Bazley's projection for a perturbed oscillator in four dimensions

(a) A particle in four dimensions has H = −∇² + V with V = V₀ + P, V₀ = r²/4 and P = 4/(r² + 2) (ħ²/2m = 1). E₀ is its lowest energy with angular momentum ℓ = 3. Bound E₀ from below using only matrix elements of 1/P.
(b) As in (a), with P = 12/(r² + 2).

Bounds are rounded outwards (lower ones down, upper ones up). Gaps and percentages come from the rounded numbers as printed.

(a) Writing ψ = r³Yf(r), with Y a spherical harmonic, makes f a radial function in 10 dimensions, with ∇²f = f″ + 9f′/r and weight r⁹.

With V₀ alone the levels are eₙ = (1/2)(4n + 10), so E₀ ≥ 5. As P > 0, Cauchy–Schwarz gives P ≥ Σ|φᵢ⟩(M⁻¹)ᵢⱼ⟨φⱼ| over the first few eigenfunctions, with Mᵢⱼ = (φᵢ, φⱼ/P). This leaves all other levels unmoved. Here 1/P = r²/4 + 1/2. In units of ‖φ₀‖², integrals are averages over e^(−r²/2), with ⟨rⁿ⁺²⟩/⟨rⁿ⟩ = n + 10.

Start with φ₀ = e^(−r²/4):
  M₀₀ = ⟨1/2 + r²/4⟩ = 1/2 + 5/2 = 3
The lowest level moves to 5 + 1/3 = 16/3, which is under e₁ = 7 and so bounds E₀.

Add φ₁ = (1 − r²/10)e^(−r²/4), of energy 7 and squared norm 1/5:
  M₀₁ = ⟨1/2 + r²/5 − r⁴/40⟩ = 1/2 + 2 − 3 = −1/2
  M₁₁ = ⟨1/2 + 3r²/20 − 9r⁴/200 + r⁶/400⟩ = 1/2 + 3/2 − 27/5 + 21/5 = 4/5
On this span the operator is diag(e) + M⁻¹diag(‖φ‖²) = [[231/43, 2/43], [10/43, 313/43]]. Its characteristic equation 43E² − 544E + 1681 = 0 has no root below 5.3664, which is under e₂ = 9 and so bounds E₀.

Add φ₂ = (1 − r²/5 + r⁴/120)e^(−r²/4), of energy 9 and squared norm 1/15:
  M₀₂ = ⟨1/2 + 3r²/20 − 11r⁴/240 + r⁶/480⟩ = 1/2 + 3/2 − 11/2 + 7/2 = 0
  M₁₂ = ⟨1/2 + r²/10 − 73r⁴/1200 + r⁶/150 − r⁸/4800⟩ = 1/2 + 1 − 73/10 + 56/5 − 28/5 = −1/5
  M₂₂ = ⟨1/2 + r²/20 − 43r⁴/600 + r⁶/80 − 23r⁸/28800 + r¹⁰/57600⟩ = 1/2 + 1/2 − 43/5 + 21 − 322/15 + 42/5 = 1/3
On this span the operator is diag(e) + M⁻¹diag(‖φ‖²) = [[963/179, 10/179, 2/179], [50/179, 1313/179, 12/179], [30/179, 36/179, 1654/179]]. Its characteristic equation 179E³ − 3930E² + 28089E − 65230 = 0 has no root below 5.3716, which is under e₃ = 11 and so bounds E₀.

Upper bound. Take f = (2 + r²)φ with φ = e^(−r²/3), where the prefactor cancels the denominator of P. Averaging over the normalized φ², ⟨rⁿ⁺²⟩/⟨rⁿ⟩ = 3(n + 10)/4, so ⟨r²⟩ = 15/2, ⟨r⁴⟩ = 135/2 and ⟨r⁶⟩ = 2835/4. Then
  norm = ⟨r⁴ + 4r² + 4⟩ = 135/2 + 30 + 4 = 203/2
  kinetic = ⟨4r⁶/9 − 8r⁴/9 + 4r²/9⟩ = 315 − 60 + 10/3 = 775/3
  potential = ⟨r⁶/4 + r⁴ + 5r² + 8⟩ = 2835/16 + 135/2 + 75/2 + 8 = 4643/16
and E₀ ≤ (775/3 + 4643/16)/(203/2) = 26329/4872 < 5.4042.

So 5.3716 ≤ E₀ ≤ 5.4042, a gap of 8.7% of the shift that P causes (0.373). Numerically (uncertified) E₀ ≈ 5.37332. On the same scale the lower bounds 5.0000, 5.3333, 5.3664 and 5.3716 miss it by 100%, 11%, 1.9% and 0.46%, and the upper by 8.3%.

(b) With V₀ alone the levels are eₙ = (1/2)(4n + 10), so E₀ ≥ 5. Here 1/P = r²/12 + 1/6.

Start with φ₀ = e^(−r²/4):
  M₀₀ = ⟨1/6 + r²/12⟩ = 1/6 + 5/6 = 1
The lowest level moves to 5 + 1 = 6, which is under e₁ = 7 and so bounds E₀.

Add φ₁ = (1 − r²/10)e^(−r²/4), of energy 7 and squared norm 1/5:
  M₀₁ = ⟨1/6 + r²/15 − r⁴/120⟩ = 1/6 + 2/3 − 1 = −1/6
  M₁₁ = ⟨1/6 + r²/20 − 3r⁴/200 + r⁶/1200⟩ = 1/6 + 1/2 − 9/5 + 7/5 = 4/15
On this span the operator is diag(e) + M⁻¹diag(‖φ‖²) = [[263/43, 6/43], [30/43, 337/43]]. Its characteristic equation 43E² − 600E + 2057 = 0 has no root below 6.0614, which is under e₂ = 9 and so bounds E₀.

Add φ₂ = (1 − r²/5 + r⁴/120)e^(−r²/4), of energy 9 and squared norm 1/15:
  M₀₂ = ⟨1/6 + r²/20 − 11r⁴/720 + r⁶/1440⟩ = 1/6 + 1/2 − 11/6 + 7/6 = 0
  M₁₂ = ⟨1/6 + r²/30 − 73r⁴/3600 + r⁶/450 − r⁸/14400⟩ = 1/6 + 1/3 − 73/30 + 56/15 − 28/15 = −1/15
  M₂₂ = ⟨1/6 + r²/60 − 43r⁴/1800 + r⁶/240 − 23r⁸/86400 + r¹⁰/172800⟩ = 1/6 + 1/6 − 43/15 + 7 − 322/45 + 14/5 = 1/9
On this span the operator is diag(e) + M⁻¹diag(‖φ‖²) = [[1099/179, 30/179, 6/179], [150/179, 1433/179, 36/179], [90/179, 108/179, 1740/179]]. Its characteristic equation 179E³ − 4272E² + 33361E − 85128 = 0 has no root below 6.0661, which is under e₃ = 11 and so bounds E₀.

Upper bound. Take f = (2 + r²)φ with φ = e^(−7r²/24), where the prefactor cancels the denominator of P. Averaging over the normalized φ², ⟨rⁿ⁺²⟩/⟨rⁿ⟩ = 6(n + 10)/7, so ⟨r²⟩ = 60/7, ⟨r⁴⟩ = 4320/49 and ⟨r⁶⟩ = 51840/49. Then
  norm = ⟨r⁴ + 4r² + 4⟩ = 4320/49 + 240/7 + 4 = 6196/49
  kinetic = ⟨49r⁶/144 − 35r⁴/36 + 25r²/36⟩ = 360 − 600/7 + 125/21 = 5885/21
  potential = ⟨r⁶/4 + r⁴ + 13r² + 24⟩ = 12960/49 + 4320/49 + 780/7 + 24 = 23916/49
and E₀ ≤ (5885/21 + 23916/49)/(6196/49) < 6.0762.

So 6.0661 ≤ E₀ ≤ 6.0762, a gap of 0.94% of the shift that P causes (1.07). Numerically (uncertified) E₀ ≈ 6.06720. On the same scale the lower bounds 5.0000, 6.0000, 6.0614 and 6.0661 miss it by 100%, 6.3%, 0.54% and 0.10%, and the upper by 0.84%.